Rydberg blockade on a 47-site patch of the kagome lattice, at detuning Δ = 2

47 atoms sit on a triangular grid of spacing 1 (dots are empty):
   .   .   .   1   .   2   .   .
 .   .   3   4   5   6   7   .   .
   .   .   8   .   9   .  10   .
11  12  13  14  15  16  17   .   .
   .  18   .  19   .  20   .   .
 .  21  22  23  24  25  26  27   .
   .   .  28   .  29   .  30   .
 .   .  31  32  33  34  35  36  37
   .  38   .  39   .  40   .   .
 .   .  41  42  43  44  45   .   .
   .   .  46   .  47   .   .   .
A radius of 1.9 blockades 144 pairs. No such pair may be doubly excited. In units of half the Rabi frequency, H = −Σ σˣᵢ − Δk on the allowed configurations, where k counts excited atoms and Δ = 2. Bound the lowest energy E₀.

Bounds, including those on Hψ/ψ, ⟨k⟩ and the cliques' levels, are rounded outwards (lower ones down, upper ones up). Widths come from the printed bounds.

Keeping the blockade only inside the cliques {1,4,5}, {2,6,7}, {3,8,13}, {9,14,15}, {10,17}, {11,12,18}, {16,19,25}, {20,26,27}, {21,22,28}, {23,24,29}, {30,36,37}, {31,32,38}, {33,34,39}, {35,40,45}, {41,42,46}, {43,44,47} enlarges the space, which can only lower the energy. Each clique is then a superatom whose drive grows as √size, with lowest level −(2 + √(4 + 4×3))/2 = −3 and −(2 + √(4 + 4×2))/2 > −2.733, so E₀ ≥ −15×3 − 2.733 = −47.733. Keeping it inside the larger parts {1…23} and {24…47}, with 4714 and 6114 states, certified diagonalization gives E₀ ≥ −22.230 − 22.241 = −44.471.

Off-diagonal elements are ≤ 0, so E₀ ≥ min Hψ/ψ for any ψ > 0 (Barta). The N(k) configurations with k excitations leave at most F(k) atoms free to be excited. Take ψ = 1.01ᵏ. Then Hψ/ψ (last column) is lowest for an excited set that leaves the most free:
k | N | F | −k/1.01 − 2k − 1.01F ≥
0 | 1 | 47 | −47.47
1 | 47 | 44 | −47.44
2 | 937 | 41 | −47.4
3 | 10,443 | 38 | −47.36
4 | 72,296 | 35 | −47.32
5 | 327,313 | 31 | −46.27
6 | 996,060 | 29 | −47.24
7 | 2,067,915 | 26 | −47.2
8 | 2,952,333 | 23 | −47.16
9 | 2,912,010 | 20 | −47.12
10 | 1,991,291 | 16 | −46.07
11 | 946,524 | 13 | −46.03
12 | 312,379 | 11 | −47
13 | 70,909 | 8 | −46.96
14 | 10,848 | 5 | −46.92
15 | 1076 | 2 | −46.88
16 | 58 | 0 | −47.85
So this ψ gives E₀ ≥ −47.85. From above, ψ = 3.1ᵏ weights the rows by N×9.61ᵏ, mostly k = 11 (2.8%), k = 12 (8.8%), k = 13 (19.1%), k = 14 (28.1%), k = 15 (26.8%) and k = 16 (13.9%). The unrounded weights give ⟨k⟩ ≥ 14.066, so E₀ ≤ −(2 + 2/3.1)⟨k⟩ ≤ −37.20.

Now let ψ be any function of k. Barta gives E₀ ≥ −46.69 if every ratio r(k) = ψ(k+1)/ψ(k) has F(k)r(k) ≤ 46.69 − 2k − k/r(k−1). Rounding each down:
  r(0) = 46.69/47 → 0.9934
  r(1) = (46.69 − 2 − 1/0.9934)/44 → 0.9928
  r(2) = (46.69 − 4 − 2/0.9928)/41 → 0.992
  r(3) = (46.69 − 6 − 3/0.992)/38 → 0.9912
  then 0.9901, 1.0206, 0.9934, 0.9862, 0.9816, 0.976, 1.0277, 1.0758, 1.0486, 1.0365, 1.0366, 1.1098
and finally 46.69 − 32 − 16/1.1098 ≈ 0.27 ≥ 0. This is a tridiagonal eigenproblem with squared off-diagonals (k+1)F(k) = 47, 88, 123, 152, 175, 186, 203, 208, 207, 200, 176, 156, 143, 112, 75, 32. Rayleigh's upper bound replaces F(k) by its mean (k+1)N(k+1)/N(k), giving 47, 79.7, 100, 111, 113, 110, 102, 91.4, 79.9, 68.4, 57.5, 47.5, 38.4, 30.0, 22.3, 13.8.

Barta's and Rayleigh's bounds, each optimized separately, with parameters counted after symmetry and widths relative to the 5.23 that driving provably gains below −32:
  ψ(k), from the two tridiagonal eigenvalues (16 parameters): [−46.69, −37.23], 181%
The larger parts do better from below, and narrow that to [−44.471, −37.23], 138%.

Elsewhere ψ(k) gives [−10.12, −8.91] at Δ = −4, [−27.00, −19.56] at Δ = 0 and [−321.63, −320.68] at Δ = 20. For large Δ the ends approach −16Δ − 32/Δ and −16Δ − 13.8/Δ.